Critical couplings of the finite-range well (1 − r)², from Birman–Schwinger traces

In the continuum in three dimensions, H = −∇² − g v(r) (ħ = 1, mass ½), with v(r) = (1 − r)² for r < 1 and v = 0 beyond. Bound states with ℓ = 0 appear at couplings g₁ < g₂ < …. Bound the first two from the sums Tₙ = Σⱼ gⱼ⁻ⁿ, then repeat for ℓ = 1 and for ℓ = 2.

Bounds are rounded outwards (lower ones down, upper ones up). Percentages come from the printed numbers.

At zero energy the radial function is f, with f″ + 2f′/r = −g v f and f(0) = 1. It joins 1/r at r = 1 when the Jost function D(g) = f(1) + f′(1) vanishes. In f = Σ(−g)ⁿfₙ, with f₀ = 1, the step from v fₙ to fₙ₊₁ turns r^p into r^(p+2)/((p + 2)(p + 3)). With D = Σ(−g)ⁿdₙ, so that dₙ₊₁ = ∫₀¹ r v fₙ dr:

v f₀ = 1 − 2r + r²
f₁ = r²/6 − r³/6 + r⁴/20
d₁ = 1/2 − 2/3 + 1/4 = 1/12 ≈ 0.08333333
v f₁ = r²/6 − r³/2 + 11r⁴/20 − 4r⁵/15 + r⁶/20
f₂ = r⁴/120 − r⁵/60 + 11r⁶/840 − r⁷/210 + r⁸/1440
d₂ = 1/24 − 1/10 + 11/120 − 4/105 + 1/160 = 1/672 ≈ 0.001488095
v f₂ = r⁴/120 − r⁵/30 + 23r⁶/420 − r⁷/21 + 47r⁸/2016 − 31r⁹/5040 + r¹⁰/1440
f₃ = r⁶/5040 − r⁷/1680 + 23r⁸/30240 − r⁹/1890 + 47r¹⁰/221760 − 31r¹¹/665280 + r¹²/224640
d₃ = 1/720 − 1/210 + 23/3360 − 1/189 + 47/20160 − 31/55440 + 1/17280 = 1/88704 ≈ 0.00001127345
v f₃ = r⁶/5040 − r⁷/1008 + 13r⁸/6048 − r⁹/378 + 193r¹⁰/95040 − 19r¹¹/19008 + 17r¹²/54912 − r¹³/18018 + r¹⁴/224640
f₄ = r⁸/362880 − r⁹/90720 + 13r¹⁰/665280 − r¹¹/49896 + 193r¹²/14826240 − 19r¹³/3459456 + 17r¹⁴/11531520 − r¹⁵/4324320 + r¹⁶/61102080
d₄ = 1/21288960 ≈ 4.697270×10⁻⁸
d₅ = 1/8089804800

Decimals are shown rounded, and later steps use unrounded values. D is the determinant Π(1 − g/gⱼ) of a positive kernel, so T₁ = d₁, T₂ = d₁T₁ − 2d₂, and so on by Newton's identities:

T₂ = 1/144 − 1/336 = 1/252 ≈ 0.003968254
T₃ = 1/3024 − 1/8064 + 1/29568 = 1/4158 ≈ 0.0002405002
T₄ = 1/49896 − 1/169344 + 1/1064448 − 1/5322240 = 13/873180 ≈ 0.00001488811
T₅ ≈ 9.242282×10⁻⁷

Positivity means Tₙ^(−1/n) < g₁ < Tₙ₋₁/Tₙ. By Bonferroni's inequalities, the first zero of D cut off at order n is a lower bound for odd n and an upper one for even n. A validated node count gives 16.1009534 < g₁ < 16.1009535, and brackets give each printed bound's relative error, from the middle of that interval.

n | Tₙ^(−1/n) | Tₙ₋₁/Tₙ | zero at order n
1 | 12.0 (25%) | none | 12.0 (25%)
2 | 15.87 (1.4%) | 21.0 (30%) | 17.5 (8.7%)
3 | 16.080 (0.13%) | 16.50 (2.5%) | 16.032 (0.43%)
4 | 16.0986 (0.015%) | 16.154 (0.33%) | 16.1040 (0.019%)
5 | 16.10067 (0.0018%) | 16.1087 (0.048%) | 16.100865 (0.00055%)

Four traces also define a 2×2 Ritz problem, (T₁ − gT₂)(T₃ − gT₄) = (T₂ − gT₃)², or g² − 231g + 3465 = 0. Its roots G₁ ≈ 16.1257 and G₂ ≈ 214.87 give g₁ ≤ 16.126, 2.1 times closer than T₃/T₄, and g₂ ≤ 215. Taking G₂⁻⁴ ≈ 4.69×10⁻¹⁰ out of T₄ raises that trace's bound from 16.09867 to g₁ ≥ 16.09880, which removes 5.7% of its error. Taking G₁⁻² ≈ 0.0038456 out of T₂ gives g₂ ≥ 90, which is 14% below the node count's g₂ ≈ 104.98.

For ℓ = 1, the divisor is (p + 2)(p + 5) and D = f(1) + f′(1)/3:
v f₀ = 1 − 2r + r²
f₁ = r²/10 − r³/9 + r⁴/28
d₁ = 1/6 − 2/9 + 1/12 = 1/36 ≈ 0.02777778
v f₁ = r²/10 − 14r³/45 + 451r⁴/1260 − 23r⁵/126 + r⁶/28
f₂ = r⁴/280 − 7r⁵/900 + 451r⁶/68040 − 23r⁷/8820 + r⁸/2464
d₂ = 1/120 − 14/675 + 451/22680 − 23/2646 + 1/672 = 869/3175200 ≈ 0.0002736835
d₃ ≈ 1.384498×10⁻⁶, d₄ ≈ 4.259149×10⁻⁹
T₂ = 1/1296 − 869/1587600 = 89/396900 ≈ 0.0002242378
T₃ = 89/14288400 − 869/114307200 + 172343/41493513600 = 14419/5186689200 ≈ 2.780001×10⁻⁶
T₄ ≈ 7.722224×10⁻⁸ − 6.137021×10⁻⁸ + 3.845826×10⁻⁸ − 1.703659×10⁻⁸ ≈ 3.727370×10⁻⁸
Then g² − 654.2051g + 42776.88 = 0, so 71.97 ≤ g₁ ≤ 73.7 and, from T₂, 157 ≤ g₂ ≤ 581.

For ℓ = 2, the divisor is (p + 2)(p + 7) and D = f(1) + f′(1)/5:
v f₀ = 1 − 2r + r²
f₁ = r²/14 − r³/12 + r⁴/36
d₁ = 1/10 − 2/15 + 1/20 = 1/60 ≈ 0.01666667
v f₁ = r²/14 − 19r³/84 + 67r⁴/252 − 5r⁵/36 + r⁶/36
f₂ = r⁴/504 − 19r⁵/4200 + 67r⁶/16632 − 5r⁷/3024 + r⁸/3744
d₂ = 1/280 − 19/2100 + 67/7560 − 1/252 + 1/1440 = 17/151200 ≈ 0.0001124339
v f₂ = r⁴/504 − 107r⁵/12600 + 3131r⁶/207900 − 1691r⁷/118800 + 6575r⁸/864864 − 43r⁹/19656 + r¹⁰/3744
f₃ = r⁶/33264 − 107r⁷/1058400 + 3131r⁸/21621600 − 1691r⁹/14968800 + 263r¹⁰/5189184 − 43r¹¹/3459456 + r¹²/763776
d₃ = 11513/27243216000 ≈ 4.226006×10⁻⁷
d₄ ≈ 1.020230×10⁻⁹
T₂ = 1/3600 − 17/75600 = 1/18900 ≈ 0.00005291005
T₃ = 1/1134000 − 17/9072000 + 11513/9081072000 = 313/1135134000 ≈ 2.757384×10⁻⁷
T₄ ≈ 4.5956395×10⁻⁹ − 5.9488816×10⁻⁹ + 7.0433437×10⁻⁹ − 4.0809194×10⁻⁹ ≈ 1.609182×10⁻⁹
Then g² − 1342.482g + 197158.4 = 0, so 157.9 ≤ g₁ ≤ 167.9 and, from T₃, 249 ≤ g₂ ≤ 1175.

In these two cases node counts give g₁ ≈ 72.247 and 159.97, and g₂ ≈ 208.28 and 342.43, so g₂/g₁ goes from 6.52 to 2.88 and 2.14. Bargmann's 1/T₁ now falls short of g₁ by 50% and 62%, and T₂^(−1/2) by 7.6% and 14%. These intervals don't order the second ℓ = 0 level and the first ℓ = 2 level, which the node count puts at g ≈ 104.98 and 159.97.